Weighted clusters for the spin-1 bilinear-biquadratic model on the hyperhoneycomb lattice, J = (1, 1), b = −2

Spins 1 sit on the infinite hyperhoneycomb lattice (the three-coordinated net (10,3)-b). Its 3D cell has four sites (A1 to A4), and A2(0,1,0) is A2 shifted by (0,1,0) cells. Each cell's six bonds form two symmetry classes:
class 1, J₁ = 1: A1–A4, A2–A3 (making dimers)
class 2, J₂ = 1: A1–A2, A1–A2(0,1,0), A3–A4(0,0,−1), A3–A4(1,0,−1) (making chains)
H = Σ J [Sᵢ·Sⱼ + b (Sᵢ·Sⱼ)²] counts each bond once, with b = −2 and ħ = 1. Bound the ground-state energy per site, e.

Bounds are rounded outwards (lower ones down, upper ones up). Unless stated otherwise, gaps and percentages come from the printed numbers.

Let c₁, c₂ be the means of ⟨S·S⟩ over each class and q₁, q₂ those of ⟨(S·S)²⟩ over each class. Then e = 0.5 c₁ + c₂ − q₁ − 2q₂. One bond has S·S = −2, −1, 1 at total spin 0, 1, 2, with levels −10, −3, −1. Term by term, e ≥ −(3/2) × 10 = −15.0000.

Any state bounds e from above. These repeat a unit along the given cell vectors, perhaps with commuting or disjoint gates on top, so that interval arithmetic can evaluate them on the infinite lattice.
optimized unit | repeated by | e ≤
four unentangled spins | (1,0,0) (0,1,0) (0,0,1) | −7.5 + 10⁻⁶
one 10-site and one 6-site cluster | (2,1,−1) (1,−1,0) (0,1,1) | −8.4561
one 10-site and one 6-site cluster joined by two 3-site and five 2-site gates | (2,1,−2) (1,1,0) (1,−1,0) | −8.8639

For Anderson's cluster bound, spread one cell's total couplings, 2 for c₁, 4 for c₂, −4 for q₁ and −8 for q₂, over the matching terms in a cluster, to make an operator W. Averaged over its symmetry copies, ⟨W⟩ = 4e in the ground state, so e ≥ λ/4 for its lowest eigenvalue λ. The weights can be tuned, and other terms added with weights that cancel over equivalent places, since neither changes that average. These are six of 27 clusters tried with tuned weights, each the best trade-off of bound and simplicity in its size range, except V, picked as a weaker contrast:
I, A1 with its three neighbours: A1, A4, A2, A2(0,1,0)
II, a class-2 bond with three of its four neighbours: A1, A2, A3, A4, A1(0,−1,0)
III, A1 with two of its three neighbours and four further sites: A1, A2, A2(0,1,0), A3, A3(0,1,0), A1(0,1,0), A1(0,−1,0)
IV, A1 with its three neighbours and four further sites: A1, A4, A2, A2(0,1,0), A3, A3(0,1,0), A1(0,1,0), A1(0,−1,0)
V, a class-2 bond with two of its four neighbours and four further sites: A1, A2, A1(0,−1,0), A2(0,1,0), A1(0,1,0), A2(0,−1,0), A3(0,−1,0), A4(0,1,0)
VI, A1 with its three neighbours and six further sites: A1, A4, A2, A2(0,1,0), A3, A3(0,1,0), A3(0,0,1), A3(−1,0,1), A1(0,1,0), A1(0,−1,0)

The table has certified lower bounds on e, with the number of free weights in brackets. The gap is from a row's best bound to the best trial state's energy, relative to 4.8639, that state's depth below the infinite-temperature energy −4.
cluster | sites | bonds by class | equal weights | tuned weights | added pair terms | added four-site terms | gap | seconds
I | 4 | 1+2 | −9.7232 | none free | none free | none free | 18% | <0.1
II | 5 | 2+2 | −10.2399 | −9.7035 (4) | −9.6690 (8) | −9.6690 (9) | 17% | 0.1
III | 7 | 2+4 | −9.6165 | −9.5778 (2) | −9.4048 (6) | −9.4048 (7) | 11% | 0.2
IV | 8 | 3+4 | −9.7461 | −9.4335 (4) | −9.3730 (12) | −9.3703 (30) | 10% | 2
V | 8 | 2+5 | −11.0128 | −10.6141 (4) | −10.5471 (8) | −10.5462 (14) | 35% | 0.9
VI | 10 | 3+6 | −9.5495 | −9.2759 (6) | −9.1642 (18) | not run | 6.2% | 14
On VI, tuned weights close 40% of the gap from −9.5495 and added pair terms 16%. The 7 sites of III beat the 8 of V by 1.1414.

Number the sites of VI from 1 to 10. Each row's terms share its weight evenly.
for | terms | equal weight | mean in a ground state of that W | tuned weight
c₁ | 1–2 | 2/3 | −0.912 | 1.8
c₁ | 3–5, 4–6 | 4/3 | −1.310 | 0.2
c₂ | 1–3, 1–4 | 4/3 | −0.912 | 3.6
c₂ | 2–7, 2–8 | 4/3 | −1.310 | 0.2
c₂ | 3–10, 4–9 | 4/3 | −1.310 | 0.2
q₁ | 1–2 | −4/3 | 2.217 | −2
q₁ | 3–5, 4–6 | −8/3 | 2.784 | −2
q₂ | 1–3, 1–4 | −8/3 | 2.217 | −4
q₂ | 2–7, 2–8 | −8/3 | 2.784 | −2
q₂ | 3–10, 4–9 | −8/3 | 2.784 | −2
Equal weights let q₂ be 2.217 on 1–3 but 2.784 on the equivalent 2–7. Tuning gives these two terms the weights −2.0 and −1.0, and both means become 2.520 in a mixture of the tuned W's lowest states. For total Sᶻ = 2, 3, 4, 5, 6, W's lowest levels are −37.1036, −37.1036, −37.1036, −33.4883, −31.9266, and no other sector goes below the least of them. With these rounded weights, interval Cholesky factorization proves W ≥ −37.1037, so e ≥ −9.2760. The table's −9.2759 comes from a separate certificate, with the weights tuned to seven decimals.

That optimum still tells apart operators that the lattice makes equivalent. Added terms equalize the sets (a), (b) and (c) in turn, each the best of up to four tried, using eight of the twelve further free weights.
set | added terms | mean just before its turn | weight
(a) | S·S on 1–5, 1–6 | 0.681 | −0.55
(a) | S·S on 1–7, 1–8 | 0.681 | −1.08
(a) | S·S on 2–3, 2–4 | 0.679 | −0.34
(a) | S·S on 5–10, 6–9 | 0.877 | 1.97
(b) | S·S on 1–9, 1–10 | 0.650 | −0.4
(b) | S·S on 3–4 | 0.660 | −0.45
(b) | S·S on 7–8 | 0.862 | 0.85
(c) | (S·S)² on 1–5, 1–6 | 1.180 | −0.85
(c) | (S·S)² on 1–7, 1–8 | 1.180 | −0.1
(c) | (S·S)² on 2–3, 2–4 | 1.182 | 0.16
(c) | (S·S)² on 5–10, 6–9 | 1.347 | 0.79
The ten earlier weights are now 0.49, 1.51, 1.75, 1.31, 0.94, −2.47, −1.53, −4.84, −1.19, −1.97. With this rounding, W ≥ −36.6921, so e ≥ −9.1731, a gain of 0.1029. With unrounded weights, the three steps bring 57%, 25% and 18% of the gain. The table's −9.1642 comes from a separate certificate, with all 18 free weights tuned to seven decimals.

The best lower bound is the table's entry for VI with added pair terms, whose certificate isn't printed. So −9.1642 ≤ e ≤ −8.8639, which is 1.3639 to 1.6642 below the unentangled state's −7.5. Diagonalizing 12 sites with periods (1,2,0) (1,1,−1) (1,−1,0) gives an uncertified −9.2188, which the lower bound rules out for the infinite lattice.
uncertified mean | optimum of cluster VI | best trial state | difference × coefficient in e
c₁ | −1.1309 | −1.1016 | 0.0147
c₂ | −1.1304 | −1.1053 | 0.0251
q₁ | 2.4899 | 2.3995 | 0.0904
q₂ | 2.4892 | 2.4042 | 0.1700
The last column adds up to 0.3002, which differs from cluster VI's gap of 0.3003 owing to rounding.

Retuning cluster IV, without added terms, at other values of b gives these bounds, beside its uncertified means:
b | e ≥ | c₁ | c₂ | q₁ | q₂
−3.5 | −15.2336 | −1.17 | −1.07 | 2.67 | 2.55
−3 | −13.2951 | −1.19 | −1.08 | 2.66 | 2.54
−2.5 | −11.3611 | −1.20 | −1.10 | 2.64 | 2.54
−1.5 | −7.5162 | −1.24 | −1.16 | 2.60 | 2.52
−1 | −5.6159 | −1.27 | −1.21 | 2.55 | 2.50
0 | −1.9396 | −1.30 | −1.29 | 2.35 | 2.33
Used as a trial state at another b, the original ground state has energy e + (0.5 q₁ + q₂)(b + 2), which can't be below that row's bound. Since e ≤ −8.8639, b = 0 gives 0.5 q₁ + q₂ ≥ (−1.9396 + 8.8639)/2 ≥ 3.462 and b = −3.5 gives 0.5 q₁ + q₂ ≤ (−15.2336 + 8.8639)/(−1.5) ≤ 4.247.